Temple's bound as a function of the coupling for a linear rotor in an axial field

A linear rotor has H = L² + V with V = gP and P = −cos²θ, in units of its rotational constant. E₀ is its lowest energy with L_z = 1. Enclose E₀ by explicit functions of a small g ≥ 0.

Bounds are rounded outwards (lower ones down, upper ones up). Percentage gaps come from the rounded numbers as printed.

Writing ψ = f(θ) sin θ e^(iϕ) turns H into −∇² + V on f, where ∇²f = f″ + 3f′ cot θ, with weight sin³θ, and V gains the constant 2. Put c = cos θ ∈ [−1, 1].

At g = 0, φ = 1 has energy 2 and the next level is 6. As
  P + 1 = 1 − c² ≥ 0
the next level stays at or above 6 − g. Averaging over the normalized measure, ⟨cⁿ⁺²⟩/⟨cⁿ⟩ = (n + 1)/(n + 5) and odd moments vanish, so ⟨c²⟩ = 1/5, ⟨c⁴⟩ = 3/35, ⟨c⁶⟩ = 1/21 and ⟨c⁸⟩ = 1/33. Then
  ⟨P⟩ = ⟨−c²⟩ = −1/5
  ⟨P²⟩ = ⟨c⁴⟩ = 3/35
so for g < 5, Temple's inequality puts E₀ between η = 2 − g/5 and η − (8/175)g²/(4 − 4g/5).

The state f = (1 + gh)φ with h = c²/10 − 1/50 has ⟨h⟩ = 0 and cancels the first order, leaving (H − η)f = g²Rφ with R = (P + 1/5)h = −c⁴/10 + c²/25 − 1/250. Here
  ⟨h²⟩ = ⟨c⁴/100 − c²/250 + 1/2500⟩ = 3/3500 − 1/1250 + 1/2500 = 2/4375
  ⟨R⟩ = ⟨−c⁴/10 + c²/25 − 1/250⟩ = −3/350 + 1/125 − 1/250 = −4/875
  ⟨hR⟩ = ⟨−c⁶/100 + 3c⁴/500 − 3c²/2500 + 1/12500⟩ = −1/2100 + 9/17500 − 3/12500 + 1/12500 = −8/65625
  ⟨R²⟩ = ⟨c⁸/100 − c⁶/125 + 3c⁴/1250 − c²/3125 + 1/62500⟩ = 1/3300 − 1/2625 + 9/43750 − 1/15625 + 1/62500 = 96/1203125
So the squared norm is N = 1 + 2g²/4375, and the form of H − η is q = −4g²/875 − 8g³/65625. With Δ = 4 − 4g/5, Temple's inequality reads (Δq − g⁴⟨R²⟩)/(ΔN − q) ≤ E₀ − η ≤ q/N while ΔN > q, that is
  (−16g²/875 + 208g³/65625 + 64g⁴/3609375)/(4 − 4g/5 + 4g²/625 − 16g³/65625) ≤ E₀ − η ≤ (−4g²/875 − 8g³/65625)/(1 + 2g²/4375)
Both sides start with the second-order term −4g²/875.

At three couplings, the last bounds on E₀ and their gap as a share of the second-order term are
g | lower | upper | numerical (uncertified) | size of that term | gap
1/2 | 1.8988410 | 1.8988421 | 1.8988418 | 0.00114 | 0.096%
1 | 1.7952907 | 1.7953089 | 1.7953046 | 0.00457 | 0.40%
3 | 1.35302 | 1.35575 | 1.35540 | 0.0411 | 6.6%